Extinction rate of a population with one-way infection, hopping and death by isolation

Each site of an infinite chain is empty (0) or holds a particle (1). Strings of adjacent sites change as follows:
1 → 0 at rate 1
10 → 11 at rate 0.25
10 → 01 and 01 → 10 at rate 1.5 each
010 → 000 at rate 0.5
Bound the gap α above the empty state: the supremum of the rates at which the mean particle number decays exponentially from every finite start.

Bounds are rounded outwards (lower ones down, upper ones up). Percentages come from the printed bounds.

Let [w] count the occurrences of a pattern w, with * for any site, and let a prime denote the expected rate of change. Empty sites can be eliminated, as in [10] = [1] − [11]. Then
[1]′ = −1.25[1] + 0.75[11] − 0.5[111]
[11]′ = 0.25[1] − 5.25[11] + 3.25[1*1] − 0.25[111]
[1*1]′ = 3.25[11] − 9[1*1] + 0.75[111] + 3.25[1**1] + 0.5[1*11] + 0.25[11*1] − [1111]
[111]′ = 0.25[11] + 0.25[1*1] − 6.5[111] + 1.75[1*11] + 1.5[11*1] − 0.25[1111]

Lower bounds. These equations need not close. It is enough to find a combination F, at least a multiple of the particle number, with F′ ≤ −γF in every finite configuration; then α ≥ γ.
- F = [1] has F′ = −1.25[1] + 0.75[11] − 0.5[111]. On the configurations 1, 11, 101, 111, 1001, 1011, 1101, 1111, −F′/F is 1.25, 0.88, 1.25, 0.92, 1.25, 1.00, 1.00, 0.94. In general −F′ − 0.87F = 0.005[1] + 0.375[010] + 0.125[111] ≥ 0, so α ≥ 0.87.
- F = 10[1] + [11] has F′ = −12.25[1] + 2.25[11] + 3.25[1*1] − 5.25[111]. On the configurations 1, 11, 101, 111, 1001, 1011, 1101, 1111, −F′/F is 1.23, 1.06, 1.06, 1.07, 1.23, 1.01, 1.01, 1.08. In general −F′ − 0.9F = 0.1[11] + 3.25[001] + 2[111] ≥ 0, so α ≥ 0.9.
- F = 50[1] + 10[11] + 3[1*1] − 4[111] = 50[1] + 9[11] + [011] + 3[101] has F′ = −60[1] − 6.25[11] + 4.5[1*1] + 0.75[111] + 9.75[1**1] − 5.5[1*11] − 5.25[11*1] − 2[1111]. On the configurations 1, 11, 101, 111, 1001, 1011, 1101, 1111, −F′/F is 1.20, 1.15, 1.12, 1.11, 1.10, 1.09, 1.09, 1.10. In general −F′ − F = 0.25[001] + 2[111] + 9.75[0001] + 4.25[0011] + 2.5[0101] + 2[1100] + 3[1111] ≥ 0, so α ≥ 1.

Upper bounds. Ending the process once its particles span more than 3 sites only speeds the decay. The shapes 1, 11, 101, 111 then have the generator G = [[−1.75,0.25,0,0], [2,−5.25,3,0.25], [3,3,−9.5,0.25], [0,2,1,−6.25]]. The vector f = (18, 22, 15, 12) has −Gf = (26, 31.5, 19.5, 16) ≤ 1.45f, so α ≤ 1.45. Widths 2, 4, 6, 9, 12 with f optimized give 1.62, 1.33, 1.224, 1.183, 1.176 (the last in 3 s).

An F with F′ ≥ −γF likewise gives α ≤ γ. Linear programs over the patterns up to each length, verified in integers, give:
length | α ≥ | α ≤ | seconds
1 | 0.875 | 1.250 | 0.1
2 | 0.904 | 1.204 | 0.2
3 | 1.01 | 1.184 | 0.2
4 | 1.06 | 1.178 | 0.2
5 | 1.107 | 1.175 | 0.3
6 | 1.135 | 1.175 | 0.7
8 | 1.162 | 1.174 | 11

So 1.162 ≤ α ≤ 1.174, a width of 1.0% of the upper bound. Counts of single sites reach 75% of the upper bound.